From DG towards DQG, one inequality at a time: H₂SiF with Si–F at 2.4 Å, (7e, 7o)

The model geometry is Cs, with these bond lengths in Å: Si–F 1.63; each Si–H 1.50. Angles: H1–Si–H2 111°, H1–Si–F 108°. From there Si–F is set to 2.4 Å, the pieces moving rigidly. H is the Coulomb Hamiltonian of 7 electrons in the 7 natural orbitals of a ²A′ CASSCF/cc-pVDZ solution, with 9 inner orbitals (7 a′, 2 a″) kept full. This finite model is defined by its integrals in double precision, and its lower bounds say nothing about the continuum.

Orbitals (Cs labels; main atomic weights):
1 (a′): σ(Si–H); Si 3s 48%, H 1s 44%
2 (a″): σ(Si–H); H 1s 58%, Si 3p 40%
3 (a′): σ(Si–F); F 2p 72%, Si 3p 20%
4 (a′): on Si; Si 3p 68%, Si 3s 21%
5 (a′): σ*(Si–F); Si 3p 59%, F 2p 21%
6 (a′): σ*(Si–H); H 1s 44%, Si 3p 32%
7 (a″): σ*(Si–H); Si 3p 53%, H 1s 41%

The determinant Φ with occupations |2221000⟩ and unpaired spins up lies at −389.4072 hartree. E is H's lowest doublet eigenvalue, in millihartree (mEh) from there, and −E will be called the correlation energy. Starting from the DG lower bound, how much does each short violated inequality of type Q buy?

Energy bounds are rounded outwards (lower ones down, upper ones up). The gaps and percentages that follow come from the printed numbers.

⟨H⟩ is linear in the one- and two-electron density matrices (the moments), so its minimum under conditions that every state obeys is a lower bound, here certified in interval arithmetic. The minimizing moments are called the optimum. With annihilators a, occupations n = a†a and their total N, ⟨B†B⟩ ≥ 0 for any linear combination B of monomials aa (D), a†a† (Q) or a†a (G). With S_z = S = 1/2, the sum rules are ⟨X(N↑ − 4)⟩ = ⟨X(N↓ − 3)⟩ = ⟨XS₊⟩ = 0 for X = 1 or a†a.

Full CI (404 ²A′ functions) gives a state Ψ with the leading weights |2221000⟩ 0.923, |2201200⟩ 0.040, |2202100⟩ 0.0080, |1121011⟩ 0.0056, |2021020⟩ 0.0032, |2210200⟩ 0.0030 and occupations 1.983, 1.973, 1.896, 1.006, 0.101, 0.023, 0.018. Ψ proves E ≤ −77.95 and is numerically exact, so a lower bound's gap to that is its own slack. DG gives E ≥ −87.53, a gap of 12% of the correlation energy, and DQG gives E ≥ −83.73 (7.4%, in 0.6 s). Each step below finds a few monomials that expose a violation in the last optimum, imposes the condition on all their combinations (a small block of its matrix), and minimizes again. Progress is given as a share of the way from DG to DQG. Moments are uncertified, and those of the DG optimum include the occupations 1.976, 1.965, 1.880, 1.007, 0.121, 0.027, 0.024.

Step 1. The optimum violates Q on orbitals 3 [σ(Si–F)], 4 [on Si] and 5 [σ*(Si–F)]. Take B₁ = a†₅↑a†₅↓, B₂ = a†₄↓a†₅↑ and B₃ = a†₃↑a†₃↓.
rounded mean of | Ψ | DG
B₁†B₁ = (1−n₅↑)(1−n₅↓) = 1 − n₅↑ − n₅↓ + n₅↑n₅↓ | 0.943 | 0.931
B₂†B₂ = (1−n₄↓)(1−n₅↑) = 1 − n₄↓ − n₅↑ + n₄↓n₅↑ | 0.942 | 0.928
B₃†B₃ = (1−n₃↑)(1−n₃↓) = 1 − n₃↑ − n₃↓ + n₃↑n₃↓ | 0.049 | 0.041
B₁†B₂ = (1 − n₅↑)a†₄↓a₅↓ | 0.001 | 0.002
B₁†B₃ = a₅↓a₅↑a†₃↑a†₃↓ = a†₃↑a†₃↓a₅↓a₅↑ | −0.196 | −0.194
B₂†B₃ = a₅↑a₄↓a†₃↑a†₃↓ = a†₃↑a†₃↓a₅↑a₄↓ | 0.087 | 0.100
For B = 2B₁ − B₂ + 8B₃, the last column gives ⟨B†B⟩ = 4×0.931 + 0.928 + 64×0.041 − 4×0.002 − 32×0.194 − 16×0.100 = −0.540, against 0.182 in Ψ. Then E ≥ −86.93, up by 0.60, and 16% of the way.

Step 2. The optimum violates Q on orbitals 1 [σ(Si–H)], 3 [σ(Si–F)] and 5 [σ*(Si–F)]. Take B₁ = a†₅↑a†₅↓, B₂ = a†₃↑a†₃↓ and B₃ = a†₁↑a†₁↓.
rounded mean of | Ψ | after step 1
B₁†B₁ = (1−n₅↑)(1−n₅↓) = 1 − n₅↑ − n₅↓ + n₅↑n₅↓ | 0.9435 | 0.9321
B₂†B₂ = (1−n₃↑)(1−n₃↓) = 1 − n₃↑ − n₃↓ + n₃↑n₃↓ | 0.0495 | 0.0498
B₃†B₃ = (1−n₁↑)(1−n₁↓) = 1 − n₁↑ − n₁↓ + n₁↑n₁↓ | 0.0034 | 0.0069
B₁†B₂ = a₅↓a₅↑a†₃↑a†₃↓ = a†₃↑a†₃↓a₅↓a₅↑ | −0.1959 | −0.1924
B₁†B₃ = a₅↓a₅↑a†₁↑a†₁↓ = a†₁↑a†₁↓a₅↓a₅↑ | −0.0142 | −0.0573
B₂†B₃ = a₃↓a₃↑a†₁↑a†₁↓ = a†₁↑a†₁↓a₃↓a₃↑ | 0.0027 | 0.0005
For B = B₁ + 3B₂ + 4B₃, the last column gives ⟨B†B⟩ = 0.9321 + 9×0.0498 + 16×0.0069 − 6×0.1924 − 8×0.0573 + 24×0.0005 = −0.1101, against 0.2192 in Ψ. Then E ≥ −86.90, up by 0.03, and 17% of the way.

Step 3. The optimum violates Q on orbitals 2 [σ(Si–H)], 3 [σ(Si–F)], 4 [on Si] and 5 [σ*(Si–F)]. Take B₁ = a†₃↑a†₄↓, B₂ = a†₃↑a†₅↓ and B₃ = a†₂↑a†₂↓.
rounded mean of | Ψ | after step 2
B₁†B₁ = (1−n₃↑)(1−n₄↓) = 1 − n₃↑ − n₄↓ + n₃↑n₄↓ | 0.0419 | 0.0391
B₂†B₂ = (1−n₃↑)(1−n₅↓) = 1 − n₃↑ − n₅↓ + n₃↑n₅↓ | 0.0092 | 0.0109
B₃†B₃ = (1−n₂↑)(1−n₂↓) = 1 − n₂↑ − n₂↓ + n₂↑n₂↓ | 0.0085 | 0.0096
B₁†B₂ = −(1 − n₃↑)a†₅↓a₄↓ | −0.0183 | −0.0210
B₁†B₃ = a₄↓a₃↑a†₂↑a†₂↓ = a†₂↑a†₂↓a₄↓a₃↑ | −0.0002 | 0.0026
B₂†B₃ = a₅↓a₃↑a†₂↑a†₂↓ = a†₂↑a†₂↓a₅↓a₃↑ | −0.0001 | −0.0095
For B = B₁ + 2B₂ + B₃, the last column gives ⟨B†B⟩ = 0.0391 + 4×0.0109 + 0.0096 − 4×0.0210 + 2×0.0026 − 4×0.0095 = −0.0245, against 0.0132 in Ψ. Then E ≥ −86.88, up by 0.02, and 17% of the way.

Step 4. The optimum violates Q on orbitals 2 [σ(Si–H)], 3 [σ(Si–F)] and 5 [σ*(Si–F)]. Take B₁ = a†₅↑a†₅↓, B₂ = a†₃↑a†₃↓ and B₃ = a†₂↑a†₂↓.
rounded mean of | Ψ | after step 3
B₁†B₁ = (1−n₅↑)(1−n₅↓) = 1 − n₅↑ − n₅↓ + n₅↑n₅↓ | 0.943 | 0.932
B₂†B₂ = (1−n₃↑)(1−n₃↓) = 1 − n₃↑ − n₃↓ + n₃↑n₃↓ | 0.049 | 0.050
B₃†B₃ = (1−n₂↑)(1−n₂↓) = 1 − n₂↑ − n₂↓ + n₂↑n₂↓ | 0.008 | 0.010
B₁†B₂ = a₅↓a₅↑a†₃↑a†₃↓ = a†₃↑a†₃↓a₅↓a₅↑ | −0.196 | −0.192
B₁†B₃ = a₅↓a₅↑a†₂↑a†₂↓ = a†₂↑a†₂↓a₅↓a₅↑ | −0.007 | −0.026
B₂†B₃ = a₃↓a₃↑a†₂↑a†₂↓ = a†₂↑a†₂↓a₃↓a₃↑ | 0.002 | −0.011
For B = B₁ + 4B₂ + 4B₃, the last column gives ⟨B†B⟩ = 0.932 + 16×0.050 + 16×0.010 − 8×0.192 − 8×0.026 − 32×0.011 = −0.204, against 0.295 in Ψ. Then E ≥ −86.87, up by 0.01, and 17% of the way.

Step 5. The optimum violates Q on orbitals 2 [σ(Si–H)], 3 [σ(Si–F)] and 5 [σ*(Si–F)]. Take B₁ = a†₂↑a†₂↓ and B₂ = a†₃↓a†₅↑.
rounded mean of | Ψ | after step 4
B₁†B₁ = (1−n₂↑)(1−n₂↓) = 1 − n₂↑ − n₂↓ + n₂↑n₂↓ | 0.0085 | 0.0097
B₂†B₂ = (1−n₃↓)(1−n₅↑) = 1 − n₃↓ − n₅↑ + n₃↓n₅↑ | 0.0013 | 0.0074
B₁†B₂ = a₂↓a₂↑a†₃↓a†₅↑ = a†₃↓a†₅↑a₂↓a₂↑ | 0.0001 | 0.0102
In the last column the cross term's size exceeds the Cauchy–Schwarz limit √(0.0097×0.0074) = 0.0085. For B = B₁ − B₂, ⟨B†B⟩ = 0.0097 + 0.0074 − 2×0.0102 = −0.0033, against 0.0096 in Ψ. Then E ≥ −86.87, with no visible gain.

Step 6. The optimum violates Q on orbitals 1 [σ(Si–H)], 3 [σ(Si–F)], 4 [on Si] and 5 [σ*(Si–F)]. Take B₁ = a†₅↑a†₅↓, B₂ = a†₃↑a†₃↓ and B₃ = a†₁↓a†₄↑.
rounded mean of | Ψ | after step 5
B₁†B₁ = (1−n₅↑)(1−n₅↓) = 1 − n₅↑ − n₅↓ + n₅↑n₅↓ | 0.9435 | 0.9322
B₂†B₂ = (1−n₃↑)(1−n₃↓) = 1 − n₃↑ − n₃↓ + n₃↑n₃↓ | 0.0495 | 0.0496
B₃†B₃ = (1−n₁↓)(1−n₄↑) = 1 − n₁↓ − n₄↑ + n₁↓n₄↑ | 0.0010 | 0.0060
B₁†B₂ = a₅↓a₅↑a†₃↑a†₃↓ = a†₃↑a†₃↓a₅↓a₅↑ | −0.1959 | −0.1917
B₁†B₃ = a₅↓a₅↑a†₁↓a†₄↑ = a†₁↓a†₄↑a₅↓a₅↑ | 0.0050 | 0.0260
B₂†B₃ = a₃↓a₃↑a†₁↓a†₄↑ = a†₁↓a†₄↑a₃↓a₃↑ | −0.0004 | 0.0050
For B = B₁ + 4B₂ − 5B₃, the last column gives ⟨B†B⟩ = 0.9322 + 16×0.0496 + 25×0.0060 − 8×0.1917 − 10×0.0260 − 40×0.0050 = −0.1178, against 0.1593 in Ψ. Then E ≥ −86.86, up by 0.01, and 18% of the way.

Step 7. The optimum violates Q on orbitals 1 [σ(Si–H)], 3 [σ(Si–F)], 4 [on Si] and 5 [σ*(Si–F)]. Take B₁ = a†₃↑a†₄↓, B₂ = a†₃↑a†₅↓ and B₃ = a†₁↑a†₁↓.
rounded mean of | Ψ | after step 6
B₁†B₁ = (1−n₃↑)(1−n₄↓) = 1 − n₃↑ − n₄↓ + n₃↑n₄↓ | 0.0419 | 0.0396
B₂†B₂ = (1−n₃↑)(1−n₅↓) = 1 − n₃↑ − n₅↓ + n₃↑n₅↓ | 0.0092 | 0.0117
B₃†B₃ = (1−n₁↑)(1−n₁↓) = 1 − n₁↑ − n₁↓ + n₁↑n₁↓ | 0.0034 | 0.0073
B₁†B₂ = −(1 − n₃↑)a†₅↓a₄↓ | −0.0183 | −0.0212
B₁†B₃ = a₄↓a₃↑a†₁↑a†₁↓ = a†₁↑a†₁↓a₄↓a₃↑ | 0.0004 | 0.0003
B₂†B₃ = a₅↓a₃↑a†₁↑a†₁↓ = a†₁↑a†₁↓a₅↓a₃↑ | −0.0004 | −0.0059
For B = B₁ + 2B₂ + B₃, the last column gives ⟨B†B⟩ = 0.0396 + 4×0.0117 + 0.0073 − 4×0.0212 + 2×0.0003 − 4×0.0059 = −0.0141, against 0.0081 in Ψ. Then E ≥ −86.84, up by 0.02, and 18% of the way.

Step 8. The optimum violates Q on orbitals 2 [σ(Si–H)], 3 [σ(Si–F)], 5 [σ*(Si–F)] and 6 [σ*(Si–H)]. Take B₁ = a†₆↑a†₆↓, B₂ = a†₂↑a†₂↓ and B₃ = a†₃↓a†₅↑.
rounded mean of | Ψ | after step 7
B₁†B₁ = (1−n₆↑)(1−n₆↓) = 1 − n₆↑ − n₆↓ + n₆↑n₆↓ | 0.9829 | 0.9845
B₂†B₂ = (1−n₂↑)(1−n₂↓) = 1 − n₂↑ − n₂↓ + n₂↑n₂↓ | 0.0085 | 0.0100
B₃†B₃ = (1−n₃↓)(1−n₅↑) = 1 − n₃↓ − n₅↑ + n₃↓n₅↑ | 0.0013 | 0.0073
B₁†B₂ = a₆↓a₆↑a†₂↑a†₂↓ = a†₂↑a†₂↓a₆↓a₆↑ | −0.0574 | −0.0681
B₁†B₃ = a₆↓a₆↑a†₃↓a†₅↑ = a†₃↓a†₅↑a₆↓a₆↑ | −0.0001 | −0.0012
B₂†B₃ = a₂↓a₂↑a†₃↓a†₅↑ = a†₃↓a†₅↑a₂↓a₂↑ | 0.0001 | 0.0085
For B = B₁ + 10B₂ − 9B₃, the last column gives ⟨B†B⟩ = 0.9845 + 100×0.0100 + 81×0.0073 − 20×0.0681 + 18×0.0012 − 180×0.0085 = −0.2946, against 0.7740 in Ψ. Then E ≥ −86.84, with no visible gain.

Step 9. The optimum violates Q on orbitals 3 [σ(Si–F)] and 4 [on Si]. For B = a†₃↑a†₄↑, B†B = (1−n₃↑)(1−n₄↑) = 1 − n₃↑ − n₄↑ + n₃↑n₄↑ has the mean 0.0001 in Ψ, but −0.0008 in that optimum. Then E ≥ −86.84, with no visible gain.

Step 10. The optimum violates Q on orbitals 3 [σ(Si–F)] and 5 [σ*(Si–F)]. For B = a†₃↑a†₅↑, B†B = (1−n₃↑)(1−n₅↑) = 1 − n₃↑ − n₅↑ + n₃↑n₅↑ has the mean 0.0008 in Ψ, but −0.0008 in that optimum. Then E ≥ −86.82, up by 0.02, and 19% of the way.

Some later steps, taken in the same way:
step | type | the block's lowest eigenvalue | E ≥ | of the way | gap over −E
15 | Q | −0.0013 | −86.74 | 21% | 11%
20 | Q | −0.00085 | −86.71 | 22% | 11%
30 | Q | −0.000080 | −86.66 | 23% | 11%
33 | Q | −0.000035 | −86.66 | 23% | 11%

At step 10, withdrawing the block of step 1, 2, 3, 4, 5, 6, 7, 8, 9 or 10 would cost 0.42, 0.05, 0.02, 0.02, under 0.01, 0.01, 0.01, 0.01, 0.01 or 0.02 mEh. After step 33 the search finds nothing more to add. After step 33, the whole matrix still has an eigenvalue of −0.019 in Q.